Free energy of a sixteen-vertex model on the square lattice

Each edge of the infinite square lattice is empty (0) or carries a bond (1). A vertex has Boltzmann weight 2 with one bond; 3 with two bonds at a right angle; and is otherwise forbidden. Bound κ = lim Z^(1/N), where Z sums these weights on a rectangle of N vertices, with the outgoing edges free. The free energy per vertex is −kT ln κ.

Bounds are rounded outwards (lower ones down, upper ones up). Gaps and percentages come from the printed numbers.

Let λₙ and μₙ be the growth factors of Z per row on an open strip and on a cylinder, with rows of n vertices. Building Z column by column instead uses a matrix S that is symmetric, because the weights are mirror symmetric. Rayleigh's principle for S, with half of a strip as trial vector, gives κ^(n−m) ≥ λₙ/λₘ for even m < n, and tr Sⁿ gives κⁿ ≤ μₙ for even n (Calkin–Wilf).

Each growth factor is the top eigenvalue of a transfer matrix T, in which a row stands for the n edges that lead to the next. Rows equivalent under spatial symmetry form one class. Entry (i, j) sums the weights of all rows of class j that can follow one of class i. Rows that are forbidden, or that nothing can follow, are left out.

With no vertices a row is one free edge, so λ₀ = 2.
Strip of 1, on 0, 1: T = [4 8; 8 0], so λ₁ = 2 + 2√17 ≈ 10.246.
Strip of 2, on 00, 01, 11: T = [8 32 34; 16 34 0; 34 0 0] has the characteristic factor x³ − 42x² − 1396x + 39304, so λ₂ ≈ 54.380.
Cylinder of 2, joined both ways round, on 00, 01, 11: T = [8 24 22; 12 22 0; 22 0 0] has the characteristic factor x³ − 30x² − 596x + 10648, so μ₂ ≈ 38.302.
Strip of 3, on 000, 001, 010, 011, 101, 111: T = [16 64 32 136 60 140; 32 60 68 140 0 0; 32 136 0 0 140 0; 68 140 0 0 0 0; 60 0 140 0 0 0; 140 0 0 0 0 0] maps (38, 30, 30, 24, 23, 19) to (10792, 8416, 8516, 6784, 6480, 5320), so 5320/19 ≤ λ₃ ≤ 10792/38. Numerically, λ₃ ≈ 282.30.
Cylinder of 3, on 000, 001, 011, 111: T = [0 24 72 62; 8 48 62 0; 24 62 0 0; 62 0 0 0] maps (7, 6, 5, 4) to (752, 654, 540, 434), so 752/7 ≤ μ₃ ≤ 654/6. Numerically, μ₃ ≈ 108.36.
Strip of 4, on 0000, 0001, 0010, 0011, 0101, 0110, 0111, 1001, 1011, 1111: T = [32 128 128 272 240 136 560 136 528 586; 64 136 256 264 264 280 586 0 0 0; 64 256 136 280 280 0 0 264 586 0; 136 264 280 586 0 0 0 0 0 0; 120 264 280 0 586 0 0 0 0 0; 136 560 0 0 0 0 0 586 0 0; 280 586 0 0 0 0 0 0 0 0; 136 0 528 0 0 586 0 0 0 0; 264 0 586 0 0 0 0 0 0 0; 586 0 0 0 0 0 0 0 0 0] maps (30, 24, 24, 19, 18, 19, 15, 19, 15, 12) to (45112, 35206, 35494, 28270, 27204, 28654, 22464, 27886, 21984, 17580), so 17580/12 ≤ λ₄ ≤ 27204/18. Numerically, λ₄ ≈ 1485.9.
Cylinder of 4, on 0000, 0001, 0011, 0101, 0111, 1111: T = [32 192 352 144 624 322; 48 248 312 156 322 0; 88 312 322 0 0 0; 72 312 0 322 0 0; 156 322 0 0 0 0; 322 0 0 0 0 0] maps (57, 43, 34, 32, 26, 21) to (49642, 37372, 29380, 27824, 22738, 18354), so 29380/34 ≤ μ₄ ≤ 22738/26. Numerically, μ₄ ≈ 869.15.

Each eigenvalue lies between a Rayleigh quotient and the largest ratio (Tv)ᵢ/vᵢ of a positive vector (Collatz–Wielandt), and what follows uses those enclosures unrounded, or the exact values. The table skips some odd n, takes the best m, and gives the least gap so far in ln κ over the estimated entropy, Δ ≈ 0.74 per vertex.
n | m | κ ≥ | κ ≤ | gap/Δ | time
1 | 0 | 5.1231 | – | – | <0.01 s
2 | 0 | 5.2144 | 6.1889 | 23% | <0.01 s
3 | 0 | 5.2066 | – | 23% | <0.01 s
4 | 2 | 5.2271 | 5.4297 | 5.1% | <0.01 s
5 | 2 | 5.2241 | – | 5.1% | <0.01 s
6 | 4 | 5.2322 | 5.2881 | 1.4% | <0.01 s
8 | 6 | 5.2342 | 5.2513 | 0.44% | <0.01 s
10 | 8 | 5.2350 | 5.2406 | 0.14% | 0.01 s
12 | 10 | 5.2353 | 5.2372 | 0.049% | 0.04 s
14 | 12 | 5.23542 | 5.23606 | 0.017% | 0.2 s
16 | 14 | 5.23546 | 5.23570 | 0.0062% | 0.7 s

Parity matters here: λ₂/λ₁ = 5.307 exceeds κ and μ₃^(1/3) = 4.767 is below κ. The trial vector may also weight the states 0, 1 along each side of the strip: (5, 4) lifts √(λ₂/λ₀) from 5.21441 to 5.23536, and (5, 4) lifts √(λ₄/λ₂) from 5.22719 to 5.23546.

Altogether 1.655454 ≤ ln κ ≤ 1.655501. Averaging each vertex weight independently, like Pauling, gives κ ≈ 4 × 20/16 = 5.0000, whose logarithm lies 6.2% of Δ below the lower bound.